Ground state of 22 particles with the Riesz repulsion 1/r⁴ in a hard-walled ball

22 identical classical particles are confined to the ball ρ ≤ 1 in 3 dimensions. Each of the 231 pairs adds v = 1/r⁴, with r the straight-line distance. Enclose the lowest energy E₀ over all configurations.

Bounds are rounded outwards (lower ones down, upper ones up). Gaps come from the printed bounds, and shares of the gap are rounded so that they add up.

The tangent in r² at r = 1.45 gives v ≥ 0.67865 − 0.21519r² (rounded outwards). All points lie in a ball of squared radius 1, so Σ_pairs r² ≤ 484, and E₀ ≥ 52.

The best of 600 numerical descents (point group C2v), with its particles grouped by ρ, and with distances and energies from the unrounded positions:
particles | ρ | nearest r | Σv within
1 | 0.001 | 0.999 | 0
21 | 1 | 0.75 to 0.83 | 163.55
Pairs between rows add 21.00. The total, verified and rounded up, gives E₀ ≤ 184.6.

Let K(x, x′) = Σ_m K_m(ρ, ρ′) P_m(cos γ), with Legendre polynomials of the angle γ at the centre. If each K_m is a positive semidefinite form in a few functions of ρ, then Σ_ij K, with i = j included, is a sum of squares. Subtracting it and sharing the one-body terms among the pairs gives E₀ ≥ 231 min [v − 2K(x, x′) + W(x) + W(x′)] with W = −K(x, x)/21. With functions adapted to the trial configuration above, a semidefinite program picks K at sampled positions, and the minimum is then bounded rigorously on small cells that cover all positions. Its dual, the relaxed optimum, is a pair distribution that no configuration need have. The table gives its (uncertified) particle count and mean ρ in zones cut midway between the rows above. Gaps are relative to 22a|v′(a)| = 269, with a = 0.756 the median nearest distance.
functions for m = 0, 1, … | relaxed optimum | lower bound | gap | seconds
3 1 1 1 | 0.01 at 0.26, 21.99 at 1 | 124.2 | 22% | 4.0
4 2 2 1 1 1 | 0.61 at ≈0, 21.39 at 1 | 173.1 | 4.3% | 4.8
5 3 2 2 2 1 1 | 1 at ≈0, 21 at 1 | 179.8 | 1.8% | 6.7
5 4 3 3 2 2 1 1 1 0 1 | 1 at ≈0, 21 at 1 | 180.7 | 1.4% | 4.6
6 4 4 3 3 2 2 2 2 1 1 1 1 | 1 at ≈0, 21 at 1 | 181.0 | 1.3% | 4.8

A harmonic costs nothing on a thin shell where its own sum vanishes. On the trial's largest row, the unrounded angles give Σ_ij P_m(cos γ) = 0.0005, 0.0009, 0.01, 0.22, 0.47, 0.19, 11.65, 103.93, 16.52, 17.95, 2.82, 5.5 for m = 1 to 12. Of the best kernel's gap of 3.6 (with shares from unrounded values), 49% is the trial's Σ_ij K, led by m = 7 (22%), m = 5 (9%), m = 4 (7%) and m = 10 (7%). Passing from sampled positions to whole cells loses 3%, and the rest is pairs above the minimum.

The number n of particles with ρ < 0.5 is 1 in the trial and 1 in the best kernel's relaxed optimum. Once n is fixed, pairs with two, one or no particles there can have separate minima. For n = 1 a new kernel gives 21 × 0.7559 + 210 × 0.785 ≥ 180.7. One more kernel is made for n = 0 and one for n = 2 to 22 together (14 s in all), and each n takes the best bound from any kernel, the earlier ones included:
n | E, at least
0 | 184.4
1 | 181.0
2 | 191.4
3 | 204.1
4 to 22 | 217.2
Bounds above 184.6 rule out all but n = 0 and 1 for a ground state. In all, 181.0 ≤ E₀ ≤ 184.6, a gap of 1.3% against the tangent's 49%.